Three-index conditions on a few orbitals: the tetrazolide ion (CHN₄⁻) with C–H at 1.3 Å, (10e, 9o)

The model geometry is planar C2v, with these bond lengths in Å: C–N1, C–N4 1.33; N1–N2, N3–N4 1.33; N2–N3 1.30; C–H 1.08. Angle: N4–C–N1 112°. From there C–H is set to 1.3 Å, the pieces moving rigidly. H is the Coulomb Hamiltonian of 10 electrons in the 9 natural orbitals of a ¹A₁ CASSCF/6-31G solution, with 13 inner orbitals (7 a₁, 6 b₂) kept full. This finite model is defined by its integrals in double precision, and its lower bounds say nothing about the continuum.

Orbitals (C2v labels; main atomic weights):
1 (a₁): σ(N2–N3); N2/N3 2p 90%
2 (b₁): π(C–N, N–N); N1/N4 2p 42%, N2/N3 2p 32%
3 (a₁): σ(C–H); H 1s 47%, C 2p 36%
4 (a₂): π(N1–N2, N3–N4); N1/N4 2p 75%, N2/N3 2p 24%
5 (b₁): π(N2–N3); N2/N3 2p 63%, C 2p 29%
6 (a₂): π*(N–N); N2/N3 2p 76%, N1/N4 2p 24%
7 (b₁): π*(C–N); N1/N4 2p 50%, C 2p 46%
8 (a₁): σ*(C–H); H 1s 52%, C 2p 27%
9 (b₂): σ*(N2–N3); N2/N3 2p 68%, N2/N3 2s 26%

The determinant Φ with occupations |222220000⟩ lies at −256.0086 hartree. E is H's lowest singlet eigenvalue, in millihartree (mEh) from there, and −E will be called the correlation energy. On which orbitals must T1 and T2′ be imposed to mend the DQG lower bound?

Energy bounds are rounded outwards (lower ones down, upper ones up). The gaps and percentages that follow come from the printed numbers.

⟨H⟩ is linear in the one- and two-electron density matrices (the moments), so its minimum under conditions that every state obeys is a lower bound, here certified in interval arithmetic. The minimizing moments are called the optimum. With annihilators a, occupations n = a†a and their total N, ⟨B†B⟩ ≥ 0 for any linear combination B of monomials aa (D), a†a† (Q) or a†a (G). For aaa (T1) or a†aa (T2), the three-electron terms cancel in ⟨B†B + BB†⟩ ≥ 0. T2′ is ⟨B†B + CC†⟩ ≥ 0, where C is of type a†aa and B adds single annihilators to it. The moments are spin-invariant, and obey the sum rules ⟨X(N − 10)⟩ = ⟨XS_z⟩ = 0 for X = 1 or a†a.

Full CI (1,374 ¹A₁ functions) gives a state Ψ with the leading weights |222220000⟩ 0.898, |220220020⟩ 0.015, |222202000⟩ 0.010, |122211001⟩ 0.0099, |212121100⟩ 0.0094, |222020200⟩ 0.0080 and occupations 1.973, 1.966, 1.963, 1.950, 1.936, 0.080, 0.068, 0.037, 0.028. Ψ proves E ≤ −134.193 and is numerically exact, so a lower bound's gap to that is its own slack. DQG gives E ≥ −152.12 in 0.2 s, a gap of 17.927 mEh, or 13% of the correlation energy.

Restricted to k orbitals, T1 and T2′ are matrices with one row for each operator, or k(2k² − k + 1) spin-adapted rows. The DQG optimum, with (uncertified) occupations 1.969, 1.960, 1.959, 1.925, 1.922, 0.101, 0.090, 0.043, 0.031, violates them by over 10⁻⁵ on 11 of the 36 pairs, 62 of the 84 triples and 122 of the 126 quadruples of orbitals. An eigenvalue is the least value of a condition's mean square over B with coefficients of norm 1. Each line below adds the conditions on one of the most violated sets to DQG, or on all sets of a size at once, as separate matrices.
orbitals | rows | lowest eigenvalue | E ≥ | DQG gap closed
{3,6} | 14 | −0.0037 | −152.07 | 0.3%
{5,9} | 14 | −0.0031 | −152.09 | 0.2%
{3,4,6} | 48 | −0.0060 | −152.00 | 0.7%
{3,4,8} | 48 | −0.0053 | −151.81 | 1.7%
{2,5,8} | 48 | −0.0047 | −152.04 | 0.4%
{2,5,6,7} | 116 | −0.015 | −151.42 | 3.9%
{2,4,6,7} | 116 | −0.013 | −150.50 | 9.0%
{3,4,6,8} | 116 | −0.012 | −151.16 | 5.4%
{4,5,6,7} | 116 | −0.010 | −150.91 | 6.7%
all pairs | 504 | – | −151.83 | 1.6%
all triples | 4032 | – | −150.01 | 12%

Now grow the best of those quadruples, 2 [π(C–N, N–N)], 4 [π(N1–N2, N3–N4)], 6 [π*(N–N)] and 7 [π*(C–N)], by adding each time the orbital that exposes the lowest eigenvalue. The DQG optimum violates T1 on the set. Take B₁ = a₄↓a₄↑a₂↑ and B₂ = a₇↑a₆↓a₄↑ (braces are anticommutators).
rounded mean of | Ψ | DQG
{B₁†, B₁} = n₂↑n₄↑n₄↓ + (1−n₂↑)(1−n₄↑)(1−n₄↓) = 1 − n₂↑ − n₄↑ − n₄↓ + n₂↑n₄↑ + n₂↑n₄↓ + n₄↑n₄↓ | 0.9546 | 0.9529
{B₂†, B₂} = n₄↑n₆↓n₇↑ + (1−n₄↑)(1−n₆↓)(1−n₇↑) | 0.0051 | 0.0014
{B₁†, B₂} = −[n₄↑ + (1−n₄↑)]a†₂↑a†₄↓a₇↑a₆↓ = −a†₂↑a†₄↓a₇↑a₆↓ | 0.0442 | 0.0565
In the last column the cross term's size exceeds the Cauchy–Schwarz limit √(0.9529×0.0014) = 0.0365. For B = B₁ − 12B₂, ⟨B†B + BB†⟩ = 0.9529 + 144×0.0014 − 24×0.0565 = −0.2015, against 0.6282 in Ψ.
The DQG optimum violates T2′ on the set. Take B₁ = a†₂↓a₇↑a₄↑ and B₂ = a†₄↓a₆↑a₄↑.
rounded mean of | Ψ | DQG
{B₁†, B₁} = (1−n₂↓)n₄↑n₇↑ + n₂↓(1−n₄↑)(1−n₇↑) = n₂↓ − n₂↓n₄↑ − n₂↓n₇↑ + n₄↑n₇↑ | 0.0143 | 0.0066
{B₂†, B₂} = n₄↑(1−n₄↓)n₆↑ + (1−n₄↑)n₄↓(1−n₆↑) | 0.0079 | 0.0056
{B₁†, B₂} = −[n₄↑ + (1−n₄↑)]a†₄↓a†₇↑a₆↑a₂↓ = −a†₄↓a†₇↑a₆↑a₂↓ | −0.0092 | −0.0096
In the last column the cross term's size exceeds the Cauchy–Schwarz limit √(0.0066×0.0056) = 0.0061. For B = B₁ + B₂, ⟨B†B + BB†⟩ = 0.0066 + 0.0056 − 2×0.0096 = −0.0070, against 0.0038 in Ψ. With 116 rows on {2,4,6,7} (0.2 s), E ≥ −150.50: 9.0% of the DQG gap is closed.

Adding orbital 1, 3, 5, 8 or 9 would expose an eigenvalue of −0.0016, −0.0051, −0.014, −0.0059 or −0.0028, so 5 [π(N2–N3)] is next. The previous optimum violates T1 on the enlarged set. Take B₁ = a₅↑a₄↑a₂↓, B₂ = a₅↓a₄↑a₂↑, B₃ = a₆↓a₆↑a₄↑ and B₄ = a₇↓a₇↑a₄↑.
rounded mean of | Ψ | optimum
{B₁†, B₁} = n₂↓n₄↑n₅↑ + (1−n₂↓)(1−n₄↑)(1−n₅↑) = 1 − n₂↓ − n₄↑ − n₅↑ + n₂↓n₄↑ + n₂↓n₅↑ + n₄↑n₅↑ | 0.9400 | 0.9328
{B₂†, B₂} = n₂↑n₄↑n₅↓ + (1−n₂↑)(1−n₄↑)(1−n₅↓) | 0.9343 | 0.9228
{B₃†, B₃} = n₄↑n₆↑n₆↓ + (1−n₄↑)(1−n₆↑)(1−n₆↓) | 0.0254 | 0.0235
{B₄†, B₄} = n₄↑n₇↑n₇↓ + (1−n₄↑)(1−n₇↑)(1−n₇↓) | 0.0215 | 0.0170
{B₁†, B₂} = [n₄↑ + (1−n₄↑)]a†₂↓a†₅↑a₅↓a₂↑ = a†₂↓a†₅↑a₅↓a₂↑ | −0.0055 | −0.0052
{B₁†, B₃} = −[n₄↑ + (1−n₄↑)]a†₂↓a†₅↑a₆↓a₆↑ = −a†₂↓a†₅↑a₆↓a₆↑ | 0.0454 | 0.0420
{B₁†, B₄} = −[n₄↑ + (1−n₄↑)]a†₂↓a†₅↑a₇↓a₇↑ = −a†₂↓a†₅↑a₇↓a₇↑ | −0.0556 | −0.0643
{B₂†, B₃} = −[n₄↑ + (1−n₄↑)]a†₂↑a†₅↓a₆↓a₆↑ = −a†₂↑a†₅↓a₆↓a₆↑ | −0.0454 | −0.0420
{B₂†, B₄} = −[n₄↑ + (1−n₄↑)]a†₂↑a†₅↓a₇↓a₇↑ = −a†₂↑a†₅↓a₇↓a₇↑ | 0.0556 | 0.0643
{B₃†, B₄} = [n₄↑ + (1−n₄↑)]a†₆↑a†₆↓a₇↓a₇↑ = a†₆↑a†₆↓a₇↓a₇↑ | 0.0112 | 0.0126
For B = B₁ − B₂ − 6B₃ + 8B₄, the last column gives ⟨B†B + BB†⟩ = 0.9328 + 0.9228 + 36×0.0235 + 64×0.0170 + 2×0.0052 − 12×0.0420 − 16×0.0643 − 12×0.0420 − 16×0.0643 − 96×0.0126 = −0.4752, against 0.2317 in Ψ.
The previous optimum violates T2′ on the enlarged set. Take B₁ = a†₂↓a₇↑a₆↑, B₂ = a†₇↓a₆↑a₂↑, B₃ = a†₆↓a₇↑a₅↑ and B₄ = a†₇↓a₆↑a₅↑, with {B₂†, B₃} = 0.
rounded mean of | Ψ | optimum
{B₁†, B₁} = (1−n₂↓)n₆↑n₇↑ + n₂↓(1−n₆↑)(1−n₇↑) = n₂↓ − n₂↓n₆↑ − n₂↓n₇↑ + n₆↑n₇↑ | 0.9286 | 0.9250
{B₂†, B₂} = n₂↑n₆↑(1−n₇↓) + (1−n₂↑)(1−n₆↑)n₇↓ | 0.0346 | 0.0300
{B₃†, B₃} = n₅↑(1−n₆↓)n₇↑ + (1−n₅↑)n₆↓(1−n₇↑) | 0.0293 | 0.0255
{B₄†, B₄} = n₅↑n₆↑(1−n₇↓) + (1−n₅↑)(1−n₆↑)n₇↓ | 0.0202 | 0.0132
{B₁†, B₂} = [n₆↑ + (1−n₆↑)]a†₇↑a†₇↓a₂↓a₂↑ = a†₇↑a†₇↓a₂↓a₂↑ | −0.0565 | −0.0458
{B₁†, B₃} = [n₇↑ + (1−n₇↑)]a†₆↑a†₆↓a₅↑a₂↓ = a†₆↑a†₆↓a₅↑a₂↓ | −0.0454 | −0.0420
{B₁†, B₄} = −[n₆↑ + (1−n₆↑)]a†₇↑a†₇↓a₅↑a₂↓ = −a†₇↑a†₇↓a₅↑a₂↓ | −0.0556 | −0.0643
{B₂†, B₄} = [n₆↑(1−n₇↓) − (1−n₆↑)n₇↓]a†₂↑a₅↑ = (n₆↑ − n₇↓)a†₂↑a₅↑ | 0.0157 | 0.0152
{B₃†, B₄} = −[n₅↑ + (1−n₅↑)]a†₇↑a†₇↓a₆↓a₆↑ = −a†₇↑a†₇↓a₆↓a₆↑ | −0.0112 | −0.0126
For B = B₁ − 3B₂ + 5B₃ + 9B₄, the last column gives ⟨B†B + BB†⟩ = 0.9250 + 9×0.0300 + 25×0.0255 + 81×0.0132 + 6×0.0458 − 10×0.0420 − 18×0.0643 − 54×0.0152 − 90×0.0126 = −0.3557, against 0.6371 in Ψ. With 230 rows on {2,4,5,6,7} (0.4 s), E ≥ −146.75: 30% of the DQG gap is closed.

Adding orbital 1, 3, 8 or 9 would expose an eigenvalue of −0.0068, −0.0029, −0.0044 or −0.0063, so 1 [σ(N2–N3)] is next. The previous optimum violates T2′ on the enlarged set. Take B₁ = a†₁↓a₇↑a₅↑, B₂ = a†₂↓a₇↑a₁↑ and B₃ = a†₅↓a₇↑a₁↑.
rounded mean of | Ψ | optimum
{B₁†, B₁} = (1−n₁↓)n₅↑n₇↑ + n₁↓(1−n₅↑)(1−n₇↑) = n₁↓ − n₁↓n₅↑ − n₁↓n₇↑ + n₅↑n₇↑ | 0.01639 | 0.02085
{B₂†, B₂} = n₁↑(1−n₂↓)n₇↑ + (1−n₁↑)n₂↓(1−n₇↑) | 0.02176 | 0.01595
{B₃†, B₃} = n₁↑(1−n₅↓)n₇↑ + (1−n₁↑)n₅↓(1−n₇↑) | 0.01893 | 0.01087
{B₁†, B₂} = [n₇↑ + (1−n₇↑)]a†₂↓a†₅↑a₁↓a₁↑ = a†₂↓a†₅↑a₁↓a₁↑ | 0.00095 | 0.00213
{B₁†, B₃} = −[n₇↑ + (1−n₇↑)]a†₅↑a†₅↓a₁↓a₁↑ = −a†₅↑a†₅↓a₁↓a₁↑ | −0.00192 | −0.00614
{B₂†, B₃} = −[n₁↑n₇↑ − (1−n₁↑)(1−n₇↑)]a†₅↓a₂↓ = (1 − n₁↑ − n₇↑)a†₅↓a₂↓ | 0.01075 | 0.01180
For B = B₁ − 2B₂ + 3B₃, the last column gives ⟨B†B + BB†⟩ = 0.02085 + 4×0.01595 + 9×0.01087 − 4×0.00213 − 6×0.00614 − 12×0.01180 = −0.00448, against 0.12948 in Ψ. With 402 rows on {1,2,4,5,6,7} (0.5 s), E ≥ −145.81: 35% of the DQG gap is closed.

Adding orbital 3, 8 or 9 would expose an eigenvalue of −0.0048, −0.0069 or −0.0056, so 8 [σ*(C–H)] is next. The previous optimum violates T2′ on the enlarged set. For B = a†₈↓a₈↑a₇↑, {B†, B} = n₇↑n₈↑(1−n₈↓) + (1−n₇↑)(1−n₈↑)n₈↓ = n₈↓ + n₇↑n₈↑ − n₇↑n₈↓ − n₈↑n₈↓ has the mean 0.0002 in Ψ, but −0.0014 in that optimum. With 644 rows on {1,2,4,5,6,7,8} (0.9 s), E ≥ −144.22: 44% of the DQG gap is closed.

Adding orbital 3 or 9 would expose an eigenvalue of −0.020 or −0.013, so 3 [σ(C–H)] is next. With 968 rows on {1,2,3,4,5,6,7,8} (2.1 s), E ≥ −139.27: 72% of the DQG gap is closed.

Orbital 9 [σ*(N2–N3)] comes last. With 1,386 rows on {1,2,3,4,5,6,7,8,9} (3.9 s), E ≥ −135.008: 95% of the DQG gap is closed, and 0.815 mEh (0.61% of the correlation energy) is left.

Leaving one orbital out loses part of the full gain, from DQG to T1 and T2′ on all orbitals:
orbital | occupation in Ψ | E ≥ | share of the full gain lost
1 [σ(N2–N3)] | 1.973 | −139.53 | 26%
2 [π(C–N, N–N)] | 1.966 | −145.76 | 63%
3 [σ(C–H)] | 1.963 | −139.27 | 25%
4 [π(N1–N2, N3–N4)] | 1.950 | −143.99 | 52%
5 [π(N2–N3)] | 1.936 | −146.64 | 68%
6 [π*(N–N)] | 0.080 | −144.66 | 56%
7 [π*(C–N)] | 0.068 | −144.38 | 55%
8 [σ*(C–H)] | 0.037 | −139.07 | 24%
9 [σ*(N2–N3)] | 0.028 | −139.27 | 25%

So 8 of the 9 orbitals, with 70% of the rows, bring 75% of what all 9 gain.